Weighted clusters for a compass–Γ-type model on the ruby lattice, K = (−1, −1), Γ = 1

Spins 1/2 with Pauli matrices σ = (X, Y, Z) sit on the infinite ruby lattice (3.4.6.4). Its 2D cell has six sites (A1 to A6), and A4(0,1) is A4 shifted by (0,1) cells. Each cell's twelve bonds form two symmetry classes:
class 1, K₁ = −1: x-bonds A1–A2, A1–A6, A2–A6; y-bonds A3–A4, A3–A5, A4–A5 (making triangles)
class 2, K₂ = −1: z-bonds A1–A3, A1–A4(0,1), A2–A4(1,0), A2–A5, A3–A6(−1,0), A5–A6(0,−1) (making hexagons)
H = Σ K σᵞᵢσᵞⱼ + Γ Σ (σᵅᵢσᵝⱼ + σᵝᵢσᵅⱼ) counts each bond once, with Γ = 1. Here γ is the bond's own axis, and α and β are the other two. Bound the ground-state energy per site, e.

Bounds are rounded outwards (lower ones down, upper ones up). Gaps and percentages come from the printed numbers.

Let k₁, k₂ be the means of ⟨σᵞσᵞ⟩ over each class and g₁, g₂ those of ⟨σᵅσᵝ + σᵝσᵅ⟩ over each class. Then e = −k₁ − k₂ + g₁ + g₂. A symmetry that permutes the bonds' axes permutes X, Y and Z with them, by a rotation that includes time reversal if the permutation is odd. One bond is diagonal in Bell states, with levels 1, 1, −3, 1. Term by term, e ≥ −2 × 3 = −6.0000.

Any state bounds e from above. These repeat a unit along the given cell vectors, perhaps with commuting or disjoint gates on top, so that interval arithmetic can evaluate them on the infinite lattice.
optimized unit | repeated by | e ≤
six unentangled spins | (1,0) (0,1) | −2 + 10⁻⁶
six spins with 12 commuting gates exp(−iθSᶻSᶻ), one a bond, in local axes | (1,0) (0,1) | −2.5619
two 12-site clusters | (2,−4) (1,0) | −2.4578
two 12-site clusters joined by six 4-site gates | (2,−4) (1,0) | −2.5883

For Anderson's cluster bound, spread one cell's total couplings, −6 for k₁, −6 for k₂, 6 for g₁ and 6 for g₂, over the matching terms in a cluster, to make an operator W. Averaged over its symmetry copies, ⟨W⟩ = 6e in the ground state, so e ≥ λ/6 for its lowest eigenvalue λ. The weights can be tuned, and other terms added with weights that cancel over equivalent places, since neither changes that average. These are four of 28 clusters tried with tuned weights, each the best trade-off of bound and simplicity in its size range, except III, picked as a weaker contrast:
I, A1 with its four neighbours: A1, A2, A6, A3, A4(0,1)
II, A1 with two of its four neighbours and five further sites: A1, A2, A6, A3(1,0), A4(1,0), A5(1,0), A5, A5(0,1)
III, a square with four of its six neighbours: A1, A2, A5, A3, A4(1,0), A4(0,1), A6(−1,0), A6(0,−1)
IV, A1 with its four neighbours and six further sites: A1, A2, A6, A3, A4(0,1), A5, A5(0,1), A4, A3(0,1), A3(1,0), A4(1,0)

The table has certified lower bounds on e, with the number of free weights in brackets. The gap is from a row's best bound to the best trial state's energy, relative to that energy's magnitude, 2.5883.
cluster | sites | bonds by class | equal weights | tuned weights | added pair terms | added four-site terms | gap | seconds
I | 5 | 3+2 | −3.2789 | −2.9956 (2) | −2.7982 (16) | none free | 8.1% | 0.1
II | 8 | 6+4 | −2.9792 | −2.7799 (8) | −2.6813 (76) | not run | 3.6% | 2
III | 8 | 2+6 | −3.4728 | −3.2134 (2) | −3.2131 (13) | not run | 24% | 0.2
IV | 11 | 10+6 | −2.9002 | −2.6640 (14) | not run | not run | 2.9% | 7
On IV, tuned weights close 76% of the gap from −2.9002. The 5 sites of I beat the 8 of III by 0.4149.

Number the sites of IV from 1 to 11. Each row's terms share its weight evenly.
for | terms | equal weight | mean in a ground state of that W | tuned weight
k₁ | 1–2, 1–3 | −1.2 | 0.477 | −5.16
k₁ | 2–3 | −0.6 | 0.456 | −2.47
k₁ | 4–6, 5–7 | −1.2 | 0.571 | 0.92
k₁ | 4–8, 5–9 | −1.2 | 0.715 | −0.12
k₁ | 6–8, 7–9 | −1.2 | 0.743 | 0.14
k₁ | 10–11 | −0.6 | 0.640 | 0.69
k₂ | 1–4, 1–5 | −2 | 0.479 | −2.11
k₂ | 2–6, 3–7 | −2 | 0.443 | −1.98
k₂ | 2–11, 3–10 | −2 | 0.559 | −1.91
g₁ | 1–2, 1–3 | 1.2 | −0.243 | 2.89
g₁ | 2–3 | 0.6 | −0.161 | 1.39
g₁ | 4–6, 5–7 | 1.2 | −0.447 | 1
g₁ | 4–8, 5–9 | 1.2 | −0.848 | 0.13
g₁ | 6–8, 7–9 | 1.2 | −0.919 | 0.13
g₁ | 10–11 | 0.6 | −0.644 | 0.46
g₂ | 1–4, 1–5 | 2 | −1.200 | 2.13
g₂ | 2–6, 3–7 | 2 | −1.126 | 1.99
g₂ | 2–11, 3–10 | 2 | −1.347 | 1.88
Equal weights let g₁ be −0.919 on 6–8 but −0.161 on the equivalent 2–3. Tuning gives these two terms the weights 0.065 and 1.4, and both means become −0.551 in a mixture of the tuned W's lowest states. With these rounded weights, interval Cholesky factorization proves W ≥ −15.9842, so e ≥ −2.6641. The table's −2.6640 comes from a separate certificate, with the weights tuned to seven decimals.

The best lower bound is the table's entry for IV with tuned weights, whose certificate isn't printed. So −2.6640 ≤ e ≤ −2.5883, which is 0.5883 to 0.6640 below the unentangled state's −2. Diagonalizing 12 sites with periods (1,0) (1,−2) gives an uncertified −2.6185.
uncertified mean | optimum of cluster IV | best trial state | difference × coefficient in e
k₁ | 0.6999 | 0.7707 | −0.0708
k₂ | 0.3438 | 0.2624 | 0.0814
g₁ | −0.5509 | −0.5224 | 0.0285
g₂ | −1.0695 | −1.0329 | 0.0366
The last column adds up to 0.0757, which is cluster IV's gap.

Retuning cluster II, without added terms, at other values of Γ gives these bounds, beside its uncertified means:
Γ | e ≥ | k₁ | k₂ | g₁ | g₂
0.25 | −1.5733 | 0.69 | 0.51 | −0.47 | −1.00
0.5 | −1.9577 | 0.69 | 0.48 | −0.57 | −1.02
0.75 | −2.3622 | 0.67 | 0.46 | −0.62 | −1.02
1.25 | −3.2303 | 0.62 | 0.33 | −0.69 | −1.13
1.5 | −3.6888 | 0.60 | 0.32 | −0.71 | −1.13
2 | −4.6211 | 0.55 | 0.31 | −0.75 | −1.13
Used as a trial state at another Γ, the original ground state has energy e + (g₁ + g₂)(Γ − 1), which can't be below that row's bound. Since e ≤ −2.5883, Γ = 2 gives g₁ + g₂ ≥ (−4.6211 + 2.5883)/1 ≥ −2.033 and Γ = 0.25 gives g₁ + g₂ ≤ (−1.5733 + 2.5883)/(−0.75) ≤ −1.353.